Three lower bounds compared for a particle on the 4-sphere

(a) A particle on the unit 4-sphere has H = −∇² + V with V = cos θ + cos³θ (ħ²/2m = 1), where θ is the angle from a pole. E₀ is its lowest energy. Bound E₀ by a solvable potential, by a factorization and by Temple's inequality.
(b) As in (a), with V = 2 cos θ + cos³θ.

Bounds are rounded outwards (lower ones down, upper ones up), and energy variances are rounded up. Gaps, percentages and ratios of misses come from the rounded numbers as printed.

(a) The ground state has no node, so work among functions of θ alone. Here ∇²ψ = ψ″ + 3ψ′ cot θ, with weight sin³θ. With c = cos θ ∈ [−1, 1], V = c³ + c.

Without V, level n is n(n + 3). Since
  V + 2 = c³ + c + 2 = (c + 1)[(c − 1/2)² + 7/4] ≥ 0
min–max gives E₀ ≥ −2.

For real W(θ), integrating ‖ψ′ + Wψ‖² by parts gives H = A†A + U, with A = d/dθ + W and U = V + div W − W², where div W = W′ + 3W cot θ. As A†A ≥ 0, E₀ ≥ inf U, and a number lies under U if the difference can be written with no negative term. With W = a sin θ, U = c³ + a²c² + (4a + 1)c − a², and inf U is largest near a = −0.414. For W = −(5/12) sin θ,
  div W = −5c/3 and W² = 25/144 − 25c²/144
  U = c³ + 25c²/144 − 2c/3 − 25/144
  U + 3/8 = c³ + 25c²/144 − 2c/3 + 29/144 = (c − 5/12)²(c + 145/144) + (551/20736 − c/864) ≥ 0
so E₀ ≥ −3/8 = −0.375.

Let E₁ be the next level in this sector. Without V, level n is n(n + 3). Since
  V + 2 = c³ + c + 2 = (c + 1)[(c − 1/2)² + 7/4] ≥ 0
min–max gives E₁ ≥ 4 − 2 = 2. If E₁ ≥ ρ, then (H − E₀)(H − ρ) ≥ 0, so a state of mean energy η < ρ and variance σ² gives Temple's bounds η − σ²/(ρ − η) ≤ E₀ ≤ η.

For ψ = 1 − 3c/8 + c²/16, Hψ = c⁵/16 − 3c⁴/8 + 17c³/16 + c²/4 − c/2 − 1/8. Averaging over the normalized measure, ⟨cⁿ⁺²⟩/⟨cⁿ⟩ = (n + 1)/(n + 5) and odd moments vanish, so ⟨c²⟩ = 1/5, ⟨c⁴⟩ = 3/35, ⟨c⁶⟩ = 1/21, ⟨c⁸⟩ = 1/33 and ⟨c¹⁰⟩ = 3/143. Then
  ‖ψ‖² = ⟨c⁴/256 − 3c³/64 + 17c²/64 − 3c/4 + 1⟩ = 3/8960 + 17/320 + 1 = 9439/8960
  (ψ, Hψ) = ⟨c⁷/256 − 3c⁶/64 + 69c⁵/256 − 97c⁴/128 + 15c³/16 + 55c²/128 − 29c/64 − 1/8⟩ = −1/448 − 291/4480 + 11/128 − 1/8 = −17/160
  ‖Hψ‖² = ⟨c¹⁰/256 − 3c⁹/64 + 35c⁸/128 − 49c⁷/64 + 225c⁶/256 + 57c⁵/64 − 29c⁴/32 − 33c³/64 + 3c²/16 + c/8 + 1/64⟩ = 3/36608 + 35/4224 + 75/1792 − 87/1120 + 3/80 + 1/64 = 4933/192192
so η = (−17/160)/(9439/8960) = −952/9439 and σ² = (4933/192192)/(9439/8960) − (952/9439)² < 0.0142. Thus E₀ ≥ −952/9439 − 0.0142/(2 + 952/9439) > −0.1077.

So −0.1077 ≤ E₀ ≤ −0.1008, a gap of 0.36% of the zero-point energy (1.90). Numerically (uncertified) E₀ ≈ −0.10181. On the same scale the lower bounds −2.0000, −0.3750 and −0.1077 miss it by 100%, 14% and 0.31%, and the upper by 0.053%. Here Temple's inequality comes 0.27319/0.00589 ≈ 46 times closer than the factorization.

(b) With c = cos θ ∈ [−1, 1], V = c³ + 2c.

Without V, level n is n(n + 3). Since
  V + 3 = c³ + 2c + 3 = (c + 1)[(c − 1/2)² + 11/4] ≥ 0
min–max gives E₀ ≥ −3.

With W = a sin θ, U = c³ + a²c² + (4a + 2)c − a², and inf U is largest near a = −0.628. For W = −(5/8) sin θ,
  div W = −5c/2 and W² = 25/64 − 25c²/64
  U = c³ + 25c²/64 − c/2 − 25/64
  U + 1/2 = c³ + 25c²/64 − c/2 + 7/64 = (c + 1)[(c − 39/128)² + 271/16384] ≥ 0
so E₀ ≥ −1/2 = −0.5.

Without V, level n is n(n + 3). Since
  V + 3 = c³ + 2c + 3 = (c + 1)[(c − 1/2)² + 11/4] ≥ 0
min–max gives E₁ ≥ 4 − 3 = 1.

For ψ = 1 − 3c/5 + c²/5, Hψ = c⁵/5 − 3c⁴/5 + 7c³/5 + 4c²/5 − 2c/5 − 2/5. Averaging over the normalized measure, ⟨cⁿ⁺²⟩/⟨cⁿ⟩ = (n + 1)/(n + 5) and odd moments vanish, so ⟨c²⟩ = 1/5, ⟨c⁴⟩ = 3/35, ⟨c⁶⟩ = 1/21, ⟨c⁸⟩ = 1/33 and ⟨c¹⁰⟩ = 3/143. Then
  ‖ψ‖² = ⟨c⁴/25 − 6c³/25 + 19c²/25 − 6c/5 + 1⟩ = 3/875 + 19/125 + 1 = 1011/875
  (ψ, Hψ) = ⟨c⁷/25 − 6c⁶/25 + 21c⁵/25 − 32c⁴/25 + 21c³/25 + 24c²/25 − 4c/25 − 2/5⟩ = −2/175 − 96/875 + 24/125 − 2/5 = −288/875
  ‖Hψ‖² = ⟨c¹⁰/25 − 6c⁹/25 + 23c⁸/25 − 34c⁷/25 + 21c⁶/25 + 64c⁵/25 − 44c³/25 − 12c²/25 + 8c/25 + 4/25⟩ = 3/3575 + 23/825 + 1/25 − 12/125 + 4/25 = 647/4875
so η = (−288/875)/(1011/875) = −96/337 and σ² = (647/4875)/(1011/875) − (96/337)² < 0.0338. Thus E₀ ≥ −96/337 − 0.0338/(1 + 96/337) > −0.3112.

So −0.3112 ≤ E₀ ≤ −0.2848, a gap of 0.97% of the zero-point energy (2.71). Numerically (uncertified) E₀ ≈ −0.28695. On the same scale the lower bounds −3.0000, −0.5000 and −0.3112 miss it by 100%, 7.9% and 0.89%, and the upper by 0.079%. Here Temple's inequality comes 0.21305/0.02425 ≈ 8.8 times closer than the factorization.